Gap at charge neutrality of a Dirac cone in a square superlattice with plane group p4

In the infinite plane, H = σ·p + U + mσz with p = −i∇ and

U = −0.3 C₁ − 0.2 C₃
m = 0.1 + 0.4 C₂
C₁ = cos x + cos y
C₂ = cos x cos y
C₃ = cos(2x − y) + cos(x + 2y)

The coordinates are the phases of the reciprocal basis vectors b₁ and b₂, the second anticlockwise of the first, and energies are in units of ħ|b₁| times the cone's velocity. Reciprocal vectors G = (h, j) have integer entries, and |G|² = h² + j². Number the bands in order as …, −1, 1, …, continuing from the bare cones. Bound Δ = min E₁(k) − max E₋₁(k).

Bounds, including those on ‖W‖ and |k| below, are rounded outwards (lower ones down, upper ones up). Percentages and bounds on Δ come from the printed numbers.

Subdivision and term-by-term estimates bound the two entries of W = U + mσz: −0.51 ≤ 0.1 − 0.3 C₁ + 0.4 C₂ − 0.2 C₃ ≤ 1.5 and −1.5 ≤ −0.1 − 0.3 C₁ − 0.4 C₂ − 0.2 C₃ ≤ 0.51. So ‖W‖ ≤ 1.5.

H has no lowest level, so a truncated matrix A gives no bound by itself. In the window |E| < 0.54, and for |k| ≤ 0.708, an omitted wave keeps a margin d = |G| − 0.708 − 1.5 − 0.54. If every d is positive, the omitted block of H − E has an inverse between ±1/d, even while W is being switched on. So by the Schur complement, with N states kept, bands −1 and 1 lie between levels N/2 and N/2 + 1 of A − R and the same levels of A + R, where R = Σ W|p⟩⟨p|W/d over the omitted states. A bound counts only if it falls inside the window. Where a coarse search puts the edges:

states | least d | E₋₁ at Γ, in A | certified | E₁ at Γ, in A | certified
18 | (√4 − 0.708) − 2.04 ≈ −0.75 | −0.0909 | no bound | 0.0909 | no bound
42 | (√8 − 0.708) − 2.04 ≈ 0.08 | −0.0879 | [−0.102, −0.070] | 0.0879 | [0.070, 0.102]
90 | (√16 − 0.708) − 2.04 ≈ 1.25 | −0.08770 | [−0.08778, −0.08763] | 0.08770 | [0.08763, 0.08778]

In A, E₋₁ is too low with 18 or 42 states, and E₁ is too high with 18 or 42 states. The lattice's symmetries, with the spin turned to match, leave 1/4 of the zone, a triangle with corners Γ = (0, 0), M = (1/2, 1/2) and M′ = (1/2, −1/2).

k | bare cones | E₋₁ | E₁
Γ | 0, 0 | [−0.088, −0.087] | [0.087, 0.088]
(1/2, 0) | −0.50, 0.50 | [−0.439, −0.438] | [0.438, 0.439]
M | −0.71, 0.71 | [−0.462, −0.460] | [0.460, 0.462]

A is affine in k. On a triangle, the top Ritz value of A + R in the centre's states up to band −1 is convex, and so greatest at a corner. Six triangles give E₋₁ ≤ −0.038:

corners | top Ritz value there
Γ, (1/4, 0), (1/4, −1/4) | −0.038, −0.215, −0.291
Γ, (1/4, 1/4), (1/4, 0) | −0.038, −0.291, −0.215
(1/4, −1/4), (1/2, 0), M′ | −0.301, −0.380, −0.420
(1/4, 0), (1/4, 1/4), (1/2, 0) | −0.230, −0.268, −0.424
(1/4, 0), (1/2, 0), (1/4, −1/4) | −0.230, −0.424, −0.269
(1/4, 1/4), M, (1/2, 0) | −0.301, −0.420, −0.380

For E₁, add to A − R a large multiple of the projector on the centre's states up to band −1. By its rank, the least eigenvalue is still at most the level that bounds E₁. That is concave, and so least at a corner. Six triangles give E₁ ≥ 0.038:

corners | least eigenvalue there
Γ, (1/4, 0), (1/4, −1/4) | 0.038, 0.215, 0.290
Γ, (1/4, 1/4), (1/4, 0) | 0.038, 0.290, 0.215
(1/4, −1/4), (1/2, 0), M′ | 0.301, 0.379, 0.419
(1/4, 0), (1/4, 1/4), (1/2, 0) | 0.230, 0.268, 0.424
(1/4, 0), (1/2, 0), (1/4, −1/4) | 0.230, 0.424, 0.268
(1/4, 1/4), M, (1/2, 0) | 0.301, 0.419, 0.379

Conversely, E₋₁ ≥ −0.08778 at Γ and E₁ ≤ 0.08778 there too, so Δ ≤ 0.17556. The slack is the distance to that, as a share of its size. Now bisect the worst cell repeatedly, each half keeping its parent's bound if that is better.

triangles | max E₋₁ ≤ | min E₁ ≥ | Δ ≥ | slack | time
6 + 6 | −0.038 | 0.038 | 0.076 | 57% | 0.1 s
24 + 24 | −0.08732 | 0.08732 | 0.17464 | 0.52% | 0.6 s

So 0.17464 ≤ Δ ≤ 0.17556. Discarding the cells whose bounds rule them out puts the maximum within 0.016 of Γ and the minimum within 0.016 of Γ, up to symmetry.